The π population of N4 in fumaronitrile from density matrices under an energy cap

Fumaronitrile, C₄H₂N₂, is the planar all-trans zigzag CH(CN)–CH(CN), numbered 1 to 2 in that order, with C3–N4 on C1 and C5–N6 on C2. Its chain bonds lie in the yz plane at ±30° to +y, with the even atoms towards +z, and all its angles are 120° (180° at a triple bond), with the zigzag continued by the CN on C1 and the CN on C2. Its bonds, and their symmetric copies, are C1–C2 = 1.35, C1–C3 = 1.43, C3–N4 = 1.16 and C–H = 1.09 Å. Ĥ is the Coulomb Hamiltonian of 6 π electrons (34 more are frozen) in 6 orbitals: π₁² π₂² π₃² of Hartree–Fock (RHF) in cc-pVDZ, and the 3 virtual π combinations closest to the STO-3G space. Its rounded integrals define a finite-basis problem, not the continuum one. Energies are in mEh, with totals counted from E(RHF) = −261.513 Eh. The Fock levels are π₁ −565 (20% each on C1 and C2), π₂ −516 (25% each on C3 and C5), π₃ −410 (27% each on C1 and C2), π₄ 104 (30% each on C1 and C2), π₅ 324 (27% each on C3 and C5) and π₆ 399 (20% each on C3 and C5). Percentages are uncertified weights of orbitals on atoms and, below, of vectors in excitations i → a of the RHF determinant (only the largest are listed).

ψ is the lowest of 92 ¹Ag states (in C₂h), and A is the π population of N4, the number of electrons in its atomic orbital, averaged over its C₂h images. Operators are projected on these states. Atomic orbitals are the valence STO-3G functions, projected on the active orbitals and Löwdin-orthogonalized. Enclose ⟨A⟩ in ψ by semidefinite programs over the 201 elements of the one- and two-electron density matrices, given the electron number N, the spin S and an upper bound U on the energy. Bounds are rounded outwards. Widths are taken from the printed bounds; other table entries, intermediate steps and diagnostics use unrounded values.

The one-electron matrix of A has the rounded eigenvalues 0 (×4), 0.5 (×2). Filling the unrounded ones from either end with 3 pairs gives A₋ = 0 ≤ A ≤ A₊ = 2. Shell by shell, RHF gives 2×0.1098 (π₁) + 2×0.2402 (π₂) + 2×0.1828 (π₃) ≈ 1.066. Every state has ⟨O†O⟩ ≥ 0 for O ~ aa (D), a†a† (Q) and a†a (G), and ⟨O†O + OO†⟩ ≥ 0 for aaa (T1) and a†aa (T2). For O ~ a†a that keep its spin and spatial symmetry, the eigenstate ψ also obeys 6 Brillouin equations ⟨[Ĥ, O]⟩ = 0 (B) and, being the lowest, stability, ⟨[O†, [Ĥ, O]]⟩ ≥ 0 (St). So ⟨A⟩ lies between the extremes of A over all density matrices that pass these tests and have ⟨Ĥ⟩ ≤ U; no gap is needed. With U = −81.07, from full CI, verified dual solutions give these intervals, whose widths are in units of 0.0110, the distance from RHF's 1.0658 to the uncertified true 1.0548:
conditions | largest block | seconds | energy ≥ | ⟨A⟩ | width
D and occupations ≤ 2 | 12 | 0.27 | −1334 | [A₋, A₊] | 180
DQ | 12 | 0.33 | −317 | [0.74, 1.32] | 53
DQG | 18 | 0.66 | −84.3 | [0.99, 1.12] | 12
DQG + B | 18 | 0.60 | −84.3 | [1.045, 1.063] | 1.6
DQG + T1 + T2 | 108 | 7.7 | −81.101 | [1.049, 1.061] | 1.1
DQG + T1 + T2 + B | 108 | 7.4 | −81.101 | [1.0541, 1.0555] | 0.13

B removes 86% of the DQG width. It cannot raise the energy bound, since the relaxed set is closed under orbital rotations. T1 and T2 take the distance from that bound to U from 3.23 to 0.031, for which a square-root law predicts a width of 0.13×√(0.031/3.23) ≈ 0.013; it is 0.012. Keeping occupations between 0 and 2, DQG + B gives [1.040, 1.067] without D, [1.042, 1.065] without Q and [0.86, 1.16] without G.

On states of this N and S, with the squares O†O sorted by O's spin, the DQG certificates read, with rounded multipliers, A − 0.99 ⪰ 0.00932(U − Ĥ) + squares, whose mean in ψ includes 49% from singlet G, 21% from singlet D and 16% from triplet G; and 1.12 − A ⪰ 0.00938(U − Ĥ) + squares, whose mean in ψ includes 50% from singlet G, 22% from singlet D and 17% from triplet G. DQG's extreme one-electron density matrices (uncertified) differ most in:
element | of A | at the minimum | in ψ | at the maximum
π₂–π₄ | 0.183 | −0.067 | 0.001 | 0.038
π₃–π₅ | 0.195 | −0.048 | −0.018 | 0.043
π₂–π₆ | 0.17 | −0.036 | −0.004 | 0.032
π₁–π₅ | 0.151 | −0.034 | 0.002 | 0.031
The minimum has |⟨[Ĥ, O]⟩| = 78 for the rotation of π₃ into π₅, and a violated doublet T2 condition, led by a†(π₂) a(π₁) a(π₅). The maximum has |⟨[Ĥ, O]⟩| = 76 for the rotation of π₃ into π₅, and a violated doublet T2 condition, led by a†(π₃) a(π₅) a(π₁).

Looser caps give these intervals, beside the extremes over genuine states under the same cap:
cap U | all ¹Ag states (uncertified) | DQG | DQG + B | DQG + B + St
none | – | [A₋, A₊] | [0.16, 1.81] | [0.53, 1.50]
0 (RHF) | [0.75, 1.36] | [0.74, 1.37] | [0.99, 1.11] | [0.99, 1.11]
−76.4 (CISD) | [0.98, 1.13] | [0.96, 1.15] | [1.039, 1.068] | [1.039, 1.068]
−81.07 (full CI) | [1.0525, 1.0571] | [0.99, 1.12] | [1.045, 1.063] | [1.045, 1.063]

Under the RHF and CISD caps, DQG + B gives a narrower interval than perfect knowledge of which density matrices belong to states would. With no cap, B and St leave 48% of DQG's interval, and B alone 82%. The RHF value, 1.06575, is first excluded by DQG + B, and DQG + T1 + T2 + B proves that correlation in this space lowers ⟨A⟩ by 0.0102 to 0.0117.